Exact dimer ground states of a spin-(½, ½, 3/2, 3/2) chain with two dimers per cell

Each cell n ∈ ℤ has spins aₙ, bₙ, cₙ and dₙ of lengths ½, ½, 3/2 and 3/2 (ħ = 1), in that order. With Tₙ = aₙ + bₙ and Uₙ = cₙ + dₙ,

H = D + λV, D = Σₙ [0.5 Tₙ² + 0.5 Uₙ²], V = Σₙ [cₙ·Tₙ + bₙ·Uₙ + cₙ₊₁·Uₙ].

Singlets on these dimers have energy 0. Bracket the range −λ₋ ≤ λ ≤ λ₊ in which no state is lower.

Bounds are rounded outwards (lower ones down, upper ones up), but values after ≈ are rounded to the nearest. Percentages come from the printed bounds.

If C is a spin, or a sum of spins, outside a dimer of total spin T, and has length at most ℓ, then −r T²/2 ≤ C·T ≤ ℓ T²/2, with r = 1 for ℓ = ½ and ℓ + 1 otherwise, the triplet being the worst case. H ≥ 0 as long as each dimer's term in D pays for its terms in λV.

For λ > 0, the terms of V, grouped by dimer, obey cₙ·Tₙ ≥ −(5/2) Tₙ²/2 and (bₙ + cₙ₊₁)·Uₙ ≥ −3 Uₙ²/2, so λ₊ ≥ 1/3.

Any state with ⟨λV⟩ < 0 wins once |λ| > ⟨D⟩/|⟨V⟩|. Trial states that gained little or nothing are left out. As a product state that repeats every cell, couple b₁ + d₁ (spin 2) with c₁ to total spin ½, pointing up, so that ⟨b₁·c₁⟩ = −9/8, ⟨c₁·d₁⟩ = −27/8, ⟨bᶻ₁⟩ = 1/4, ⟨dᶻ₁⟩ = 3/4 and ⟨cᶻ₁⟩ = −1/2; point a₁ up. Per cell this has ⟨D⟩ = 5/4 and ⟨V⟩ = −15/8, so λ₊ ≤ 2/3. The best state of a finite run, with singlets elsewhere, gives λ₊ ≤ 0.6285 on a₁…d₁ (total spin 1) and 0.5107 on a₁…d₂ (1). Matrix-product states of bond dimension χ give λ₊ ≤ 1.1526/2.3255 ≤ 0.4957 (χ = 8), 0.8069/1.6934 ≤ 0.4765 (χ = 16) and 0.7405/1.5736 ≤ 0.4706 (χ = 32). Sharing each term among its copies in a cluster, equally or optimally, gives these lower bounds on λ₊:

best cluster tried of each length | equal shares | optimized | short of 0.4706 by | time
c₁…d₂ | 0.364 | 0.390 | 17% | 0.1 s
c₁…a₃ | 0.364 | 0.390 | 17% | 0.2 s
a₁…d₂ | 0.349 | 0.395 | 16% | 0.8 s
a₁…a₃ | 0.349 | 0.395 | 16% | 4 s

So 0.395 ≤ λ₊ ≤ 0.4706. The lower bound comes from the row a₁…d₂, and the upper from the state with χ = 32, by separate certificates that are not printed.

For λ < 0, the terms of −V, grouped by dimer, obey −cₙ·Tₙ ≥ −(3/2) Tₙ²/2 and −(bₙ + cₙ₊₁)·Uₙ ≥ −2 Uₙ²/2, so λ₋ ≥ 1/2.

As a product state that repeats every cell, couple a₁ + c₁ (spin 2) with d₁ to total spin ½, pointing up, so that ⟨a₁·d₁⟩ = −9/8, ⟨c₁·d₁⟩ = −27/8, ⟨aᶻ₁⟩ = 1/4, ⟨cᶻ₁⟩ = 3/4 and ⟨dᶻ₁⟩ = −1/2; point b₁ up. Per cell this has ⟨D⟩ = 5/4 and ⟨V⟩ = 23/16, so λ₋ ≤ 20/23 ≈ 0.8696. Finite runs give λ₋ ≤ 0.7197 on a₁…d₂ (total spin 1). Matrix-product states give λ₋ ≤ 2.7432/3.8422 ≤ 0.714 (χ = 4), 1.6396/2.4734 ≤ 0.6629 (χ = 8), 0.9087/1.4283 ≤ 0.6363 (χ = 16) and 0.8726/1.3786 ≤ 0.633 (χ = 32). Clusters give these lower bounds on λ₋:

best cluster tried of each length | equal shares | optimized | short of 0.633 by | time
c₁…d₂ | 0.469 | 0.573 | 9.5% | 0.09 s
c₁…a₃ | 0.469 | 0.573 | 9.5% | 0.2 s
a₁…d₂ | 0.447 | 0.5769 | 8.9% | 0.9 s
a₁…a₃ | 0.447 | 0.5769 | 8.9% | 3 s

So 0.5769 ≤ λ₋ ≤ 0.633. The lower bound comes from the row a₁…d₂, and the upper from the state with χ = 32, by separate certificates that are not printed.